Frustrating spins 3/2 on a ring of 7 with third-neighbour bonds

All 7 sites have spin s = 3/2. H = Σ J Sᵢ·Sⱼ over 14 bonds:
J = 2 on 1–2, 2–3, 4–5, 6–7
J = 1 on 1–5, 3–6
J = x on 1–4, 1–7, 2–5, 2–6, 3–4, 3–7, 4–7, 5–6
As x rises from 0, bound the first point x* at which the ground state's total spin changes.

Bounds are rounded outwards (lower ones down, upper ones up), and the intercepts and slopes of the states' lines are rounded up. Percentages come from the printed bounds.

Write H = A + xB. For x ≤ 0, Lieb–Mattis applies to the sublattices {1,3,4,7} and {2,5,6}, of spins 4×3/2 = 6 and 3×3/2 = 9/2, so S = 3/2. Let E be the lowest energy with S = 3/2, and F that of the other 10 sectors. Certified diagonalization (0.2 s) gives, at x = 0:
S | multiplets | energy ≥ | slope ⟨B⟩ ≤
1/2 | 210 | −28.536 | 4.211
3/2 | 364 | −29.783 | 11.947
5/2 | 426 | −27.240 | 13.487
7/2 | 400 | −24.014 | 13.268
9/2 | 315 | −19.853 | 14.505
The 6 sectors left out have energy ≥ −14.944.

Split B into solvable pieces, with S(…) summing spins:
  0.5 S(1,3)·S(4,7) ≥ −0.5×3×(3 + 1) = −6
  0.25 S(1,4,7)² ≥ 0.25×(1/2)×(3/2) = 0.1875; likewise S(3,4,7)²
  0.5 S(2,5,6)² ≥ 0.5×(1/2)×(3/2) = 0.375
Pairs in several pieces get their full J: 2×0.5 = 1 on 1–4, 1–7, 4–7 (and pairs equivalent by symmetry). Subtract the squares' s(s+1) terms, 3×3.75 = 11.25. So B ≥ −6 + 2×0.1875 + 0.375 − 11.25 = −16.5. By Weyl, F ≥ −28.536 − 16.5x while E's state at x = 0 gives E ≤ −29.782 + 11.947x, so x* ≥ 1.246/28.447 ≥ 0.0438.

E and F are concave, so they lie above their chords and below their states' lines ⟨A⟩ + x⟨B⟩. The spin holds while one of E's lines is under F's chords, and has changed once one of F's lines is under E's chords. A coarse scan first finds the spin changed at x = 0.5, so start there.
x = 0.5: E ≥ −28.787 with line −25.787 − 5.998x, and F ≥ −29.534 (S = 1/2) with line −25.995 − 7.076x.
  −29.782 + 11.947x minus F's chord is −1.246 at 0 and 5.7255 at 0.5, so x* ≥ 0.5×1.246/6.9715 ≥ 0.089.
  −25.995 − 7.076x minus E's chord is 3.788 at 0 and −0.746 at 0.5, so x* ≤ 0.5×3.788/4.534 ≤ 0.42.
x = 0.3: E ≥ −27.978 with line −27.612 − 1.215x, and F ≥ −28.43 (S = 1/2) with line −27.35 − 3.596x.
  −29.782 + 11.947x minus F's chord is −1.246 at 0 and 2.2321 at 0.3, so x* ≥ 0.3×1.246/3.4781 ≥ 0.10.
  −27.35 − 3.596x minus E's chord is 2.433 at 0 and −0.4508 at 0.3, so x* ≤ 0.3×2.433/2.8838 ≤ 0.26.
x = 0.2: E ≥ −28.092 with line −28.841 + 3.754x, and F ≥ −28.195 (S = 1/2) with line −27.991 − 1.015x.
  −28.841 + 3.754x minus F's chord is −0.305 at 0 and 0.1048 at 0.2, so x* ≥ 0.2×0.305/0.4098 ≥ 0.148.
  −27.991 − 1.015x minus E's chord is 1.792 at 0 and −0.102 at 0.2, so x* ≤ 0.2×1.792/1.894 ≤ 0.190.
x = 0.17: E ≥ −28.229 with line −29.147 + 5.406x, and F ≥ −28.177 (S = 1/2) with line −28.146 − 0.177x.
  [0, 0.17] is safe: at worst, at 0.17, −28.227 < −28.177.
  −29.147 + 5.406x minus F's chord is −0.05098 at 0.17 and 0.1292 at 0.2, so x* ≥ 0.17 + 0.03×0.05098/0.18018 ≥ 0.1784.
  −28.146 − 0.177x minus E's chord is 0.05291 at 0.17 and −0.0894 at 0.2, so x* ≤ 0.17 + 0.03×0.05291/0.14231 ≤ 0.1812.
x = 0.182: E ≥ −28.1676 with line −29.0321 + 4.7508x, and F ≥ −28.181 (S = 1/2) with line −28.0874 − 0.514x.
  −29.0321 + 4.7508x minus F's chord is −0.047464 at 0.17 and 0.0135456 at 0.182, so x* ≥ 0.17 + 0.012×0.047464/0.0610096 ≥ 0.1793.
  −28.0874 − 0.514x minus E's chord is 0.05422 at 0.17 and −0.013348 at 0.182, so x* ≤ 0.17 + 0.012×0.05422/0.067568 ≤ 0.1797.

So 0.1793 ≤ x* ≤ 0.1797. The width is 0.22% of the lower end, and Weyl's bound reached 24% of that end. To first order in x, S = 1/2 would cross at (−28.536 + 29.783)/(11.947 − 4.211) ≈ 0.161. Classical spins start to cant near 0.0830. Further diagonalization finds a ground state with S = 1/2 at x = 0.18, 0.5, 1, 1.5, 2, 3, 5 and 10.